Temple and Schur bounds for Cu₃Fe₂ as an open chain of 5

Sites 1, 5 are Fe³⁺ (s = 5/2); sites 2, 3, 4 are Cu²⁺ (s = 1/2). H = Σ J Sᵢ·Sⱼ over 4 bonds (model values, cm⁻¹):
J = 40 on 1–2
J = 36 on 2–3, 3–4, 4–5
Bound E(S), the lowest energy of total spin S, and find the ground state's spin.

Bounds are rounded outwards (lower ones down, upper ones up), and the squared elements w and the terms of Schur's sum are rounded up. Errors and differences come from the printed numbers.

With S(…) summing spins, H is H₀ = 40 S₁·S₂ + 36 S(3,5)·S₄ plus V = 36 S₂·S₃. If S(1,2), S(3,5) and S(3,4,5) have spins a, b and c, H₀ has Kambe's levels ε = 20 a(a+1) − 18 b(b+1) + 18 c(c+1) − 203.5. Also 36 S₂·S₃ ≥ −36×(1/2)×(1/2 + 1) = −27.

By Weyl, a sector's nth level is at least its nth ε − 27; ρ is this bound for n = 2. Its first Kambe state has ⟨H⟩ = η ≥ E, where each bond of V adds J × projection factors × the dot product of the groups it joins. V's squared elements w to other states follow from 6j symbols, and only nonzero ones are listed. Temple gives E ≥ η − Σw/(ρ − η) if η < ρ. The Schur complement gives E ≥ L if L < ρ and Σ w/(ε − 27 − L) ≤ η − L.

S = 9/2, 7 multiplets: (a, b, c) = (2, 3, 5/2) at ε = −142, (2, 2, 5/2) at −34, (3, 3, 5/2) at −22, (2, 3, 7/2) at −16, …
  η = −142 + 36×(−1/6)×(4/21)×5 = −1034/7, between −147.715 and −147.714, and ρ = −61.
  To (2, 2, 5/2) at −34: w = 36²×5/2268 < 2.858
  To (3, 3, 5/2) at −22: w = 36²×275/3969 < 89.8
  To (2, 3, 7/2) at −16: w = 36²×11/10584 < 1.347
  To (3, 2, 3/2) at −4: w = 36²×35/216 = 210
  To (3, 2, 5/2) at 86: w = 36²×55/9072 < 7.858
  To (3, 3, 7/2) at 104: w = 36²×11/10584 < 1.347
  Temple: E ≥ −147.715 − 313.21/86.714 ≥ −151.33.
  Schur: L = −150.45 works, as 2.858/89.45 + 89.8/101.45 + 1.347/107.45 + 210/119.45 + 7.858/209.45 + 1.347/227.45 ≤ 0.032 + 0.886 + 0.013 + 1.759 + 0.038 + 0.006 = 2.734 ≤ 2.735.

S = 7/2, 8 multiplets: (a, b, c) = (2, 3, 5/2) at ε = −142, (2, 2, 3/2) at −124, (2, 2, 5/2) at −34, (3, 3, 5/2) at −22, …
  η = −142 + 36×(−1/6)×(4/21)×(1/2) = −998/7, between −142.5715 and −142.5714, and ρ = −151.
  To (2, 2, 3/2) at −124: w = 36²×7/180 = 50.4
  To (2, 2, 5/2) at −34: w = 36²×1/45360 < 0.028572
  To (3, 3, 5/2) at −22: w = 36²×320/3969 < 104.49
  To (2, 3, 7/2) at −16: w = 36²×25/21168 < 1.5307
  To (3, 2, 3/2) at −4: w = 36²×7/108 = 84
  To (3, 2, 5/2) at 86: w = 36²×4/567 < 9.1429
  To (3, 3, 7/2) at 104: w = 36²×55/21168 < 3.3674
  Temple fails, as η ≥ ρ.
  Schur: L = −155.5 works, as 50.4/4.5 + 0.028572/94.5 + 104.49/106.5 + 1.5307/112.5 + 84/124.5 + 9.1429/214.5 + 3.3674/232.5 ≤ 11.2 + 0.0004 + 0.9812 + 0.0137 + 0.6747 + 0.0427 + 0.0145 = 12.9272 ≤ 12.9285.

S = 5/2, 8 multiplets: (a, b, c) = (2, 3, 5/2) at ε = −142, (2, 2, 3/2) at −124, (2, 2, 5/2) at −34, (3, 3, 5/2) at −22, …
  η = −142 + 36×(−1/6)×(4/21)×(−3) = −970/7, between −138.572 and −138.571, and ρ = −151.
  To (2, 2, 3/2) at −124: w = 36²×7/180 = 50.4
  To (2, 2, 5/2) at −34: w = 36²×1/1260 < 1.029
  To (3, 3, 5/2) at −22: w = 36²×3/49 < 79.35
  To (2, 3, 7/2) at −16: w = 36²×1/1176 < 1.103
  To (3, 2, 3/2) at −4: w = 36²×7/360 = 25.2
  To (3, 2, 5/2) at 86: w = 36²×3/560 < 6.943
  To (3, 3, 7/2) at 104: w = 36²×5/1176 < 5.511
  Temple fails, as η ≥ ρ.
  Schur: L = −154.41 works, as 50.4/3.41 + 1.029/93.41 + 79.35/105.41 + 1.103/111.41 + 25.2/123.41 + 6.943/213.41 + 5.511/231.41 ≤ 14.781 + 0.012 + 0.753 + 0.01 + 0.205 + 0.033 + 0.024 = 15.818 ≤ 15.838.

S = 3/2, 8 multiplets: (a, b, c) = (2, 3, 5/2) at ε = −142, (2, 2, 3/2) at −124, (2, 2, 5/2) at −34, (3, 3, 5/2) at −22, …
  η = −142 + 36×(−1/6)×(4/21)×(−11/2) = −950/7, between −135.715 and −135.714, and ρ = −151.
  To (2, 2, 3/2) at −124: w = 36²×49/2160 = 29.4
  To (2, 2, 5/2) at −34: w = 36²×121/45360 < 3.458
  To (3, 3, 5/2) at −22: w = 36²×128/3969 < 41.8
  To (2, 3, 7/2) at −16: w = 36²×1/2646 < 0.4898
  To (3, 2, 3/2) at −4: w = 36²×7/2160 = 4.2
  To (3, 2, 5/2) at 86: w = 36²×8/2835 < 3.658
  To (3, 3, 7/2) at 104: w = 36²×5/882 < 7.347
  Temple fails, as η ≥ ρ.
  Schur: L = −152.78 works, as 29.4/1.78 + 3.458/91.78 + 41.8/103.78 + 0.4898/109.78 + 4.2/121.78 + 3.658/211.78 + 7.347/229.78 ≤ 16.517 + 0.038 + 0.403 + 0.005 + 0.035 + 0.018 + 0.032 = 17.048 ≤ 17.065.

Diagonalization certifies −150.13662 ≤ E(9/2) ≤ −150.13661. Errors from that upper end, relative to η − E ≈ −147.714 + 150.13661 = 2.42261, with Schur and Ritz keeping the lowest Kambe states exactly:
  Weyl: ≥ −169 (779%)
  Temple: ≥ −151.33 (49%)
  1 state: ≥ −150.45 (13%), ≤ −147.714 (100%)
  2 states: ≥ −150.45 (13%), ≤ −147.73 (99.3%)
  3 states: ≥ −150.43 (12%), ≤ −148.44 (70%)
  5 states: ≥ −150.1403 (0.15%), ≤ −150.096 (1.7%)
  6 states: ≥ −150.13717 (0.023%), ≤ −150.1318 (0.20%)
With the true second level, about −36.1, in place of ρ, Temple's formula would give −147.714 − 313.21/111.614 ≈ −150.52, an error of 16%.

For other spins Weyl gives E(1/2) ≥ −169 from (2, 3, 5/2), E(11/2) ≥ −49 from (3, 3, 5/2), E(13/2) ≥ 77 from (3, 3, 7/2). Schur improves that to E(1/2) ≥ −151.49. That leaves S = 1/2, 3/2, 5/2, 7/2 and 9/2 open. With every sector diagonalized, E(9/2) ≤ −150.13661 and any other spin has E ≥ −146.918, so 9/2 is lowest, by at least 3.21861 cm⁻¹.